Charge transfer with three strictly correlated electrons on 6 sites of a simple cubic lattice

A finite lattice model has three electrons, at most one per site. The sites are A (0,0,0), B (0,1,0), C (1,3,0), D (1,1,1), E (1,2,1), F (1,3,1). The screened pair energy 120 exp(−r/3)/r is rounded to w = 86, 53, 39, 31, 25, 22, 13, 12 at squared distances r² = 1, 2, 3, 4, 5, 6, 10, 11. For 0 ≤ x ≤ 0.9 the mean occupations are ρ = A x, B 0.9 − x, C 0.1 + x, D 0.6, E 1 − x, F 0.4. A plan is a mixture of configurations (lists of occupied sites) with these means, and V(x) is the least mean repulsion of any plan.

The pair energies are
   B  C  D  E  F
A 86 13 39 22 12
B    25 53 39 22
C       25 53 86
D          86 31
E             86

Lower bounds. For a potential u on the sites, let c be the least of repulsion minus summed u over the 20 configurations. Averaging over a plan gives V(x) ≥ c + Σ u_i ρ_i(x), a line of slope u_A + u_C − u_B − u_E. Each u below is optimal at the stated x, and a configuration that attains c is in brackets.
1. At x = 0, u = (0, 31, 17, 78, 119, 47) has c = 147 − 197 = −50 (ADE) and Σuρ = 214.2 − 133x, so V ≥ 164.2 − 133x.
2. At x = 0.9, u = (0, 22, 60, 31, 42, 65) has c = 77 − 91 = −14 (ACD) and Σuρ = 112.4 − 4x, so V ≥ 98.4 − 4x.
3. Lines 1 and 2 cross at x ≈ 0.51, where u = (0, 26, 62, 76, 87, 65) has c = 77 − 138 = −61 (ACD) and Σuρ = 188.2 − 51x, so V ≥ 127.2 − 51x.
4. Lines 1 and 3 cross at x ≈ 0.45, where u = (0, 26, 17, 76, 87, 20) has c = 77 − 93 = −16 (ACD) and Σuρ = 165.7 − 96x, so V ≥ 149.7 − 96x.
5. Lines 2 and 3 cross at x ≈ 0.61, where u = (0, 24, 60, 33, 44, 65) has c = 77 − 93 = −16 (ACD) and Σuρ = 117.4 − 8x, so V ≥ 101.4 − 8x.
6. Lines 1 and 4 cross at x ≈ 0.39, where u = (0, 29, 17, 76, 117, 47) has c = 88 − 134 = −46 (ACE) and Σuρ = 209.2 − 129x, so V ≥ 163.2 − 129x.
7. Lines 4 and 6 cross at x ≈ 0.41, where u = (0, 29, 17, 76, 90, 20) has c = 88 − 107 = −19 (ACE) and Σuρ = 171.4 − 102x, so V ≥ 152.4 − 102x.

Upper bounds. At both ends, and wherever the highest line changes, a plan attains it:
x = 0: 0.5 BDE + 0.4 BEF + 0.1 CDE costs 0.5·178 + 0.4·147 + 0.1·164 = 164.2.
Lines 1 and 6, x = 1/4 = 0.25: 0.25 ADE + 0.25 BCE + 0.25 BDF + 0.15 BEF + 0.1 CDE costs 0.25·147 + 0.25·117 + 0.25·106 + 0.15·147 + 0.1·164 = 130.95.
Lines 6 and 7, x = 10.8/27 = 0.4: 0.4 BDF + 0.3 ACE + 0.1 ADE + 0.1 BCE + 0.1 CDE costs 0.4·106 + 0.3·88 + 0.1·147 + 0.1·117 + 0.1·164 = 111.6.
Lines 7 and 4, x = 2.7/6 = 0.45: 0.4 ACE + 0.4 BDF + 0.1 CDE + 0.05 ADE + 0.05 BCD costs 0.4·88 + 0.4·106 + 0.1·164 + 0.05·147 + 0.05·103 = 106.5.
Lines 4 and 3, x = 22.5/45 = 0.5: 0.4 ACE + 0.4 BDF + 0.1 ACD + 0.1 CDE costs 0.4·88 + 0.4·106 + 0.1·77 + 0.1·164 = 101.7.
Lines 3 and 5, x = 25.8/43 = 0.6: 0.4 ACE + 0.3 BDF + 0.2 ACD + 0.1 CDF costs 0.4·88 + 0.3·106 + 0.2·77 + 0.1·142 = 96.6.
Lines 5 and 2, x = 3/4 = 0.75: 0.35 ACD + 0.25 ACE + 0.15 ADF + 0.15 BCF + 0.1 CDF costs 0.35·77 + 0.25·88 + 0.15·82 + 0.15·133 + 0.1·142 = 95.4.
x = 0.9: 0.5 ACD + 0.3 ACF + 0.1 ACE + 0.1 CDF costs 0.5·77 + 0.3·111 + 0.1·88 + 0.1·142 = 94.8.
Mixing neighbouring plans attains it in between, so V is exact throughout. Its greatest sag below its end-to-end chord is 23.94, and relative to that the largest gap was 20% with 2 lines, 9.2% with 3, 2.4% with 4 or 5 and 1.0% with 6.

At a kink two potentials are optimal, so their difference stops a combination of counts n from fluctuating:
x | slope | in every optimal plan
0.25 | −133 → −129 | n(ACF) = 1
0.4 | −129 → −102 | n(EF) = 1
0.45 | −102 → −96 | n(BE) = 1
0.5 | −96 → −51 | n(CF) = 1
0.6 | −51 → −8 | 43n(AF) + 41n(BC) = 84
0.75 | −8 → −4 | n(ACF) = 2
For any bias b between −96 and −51, V(x) − bx is least at x = 0.5.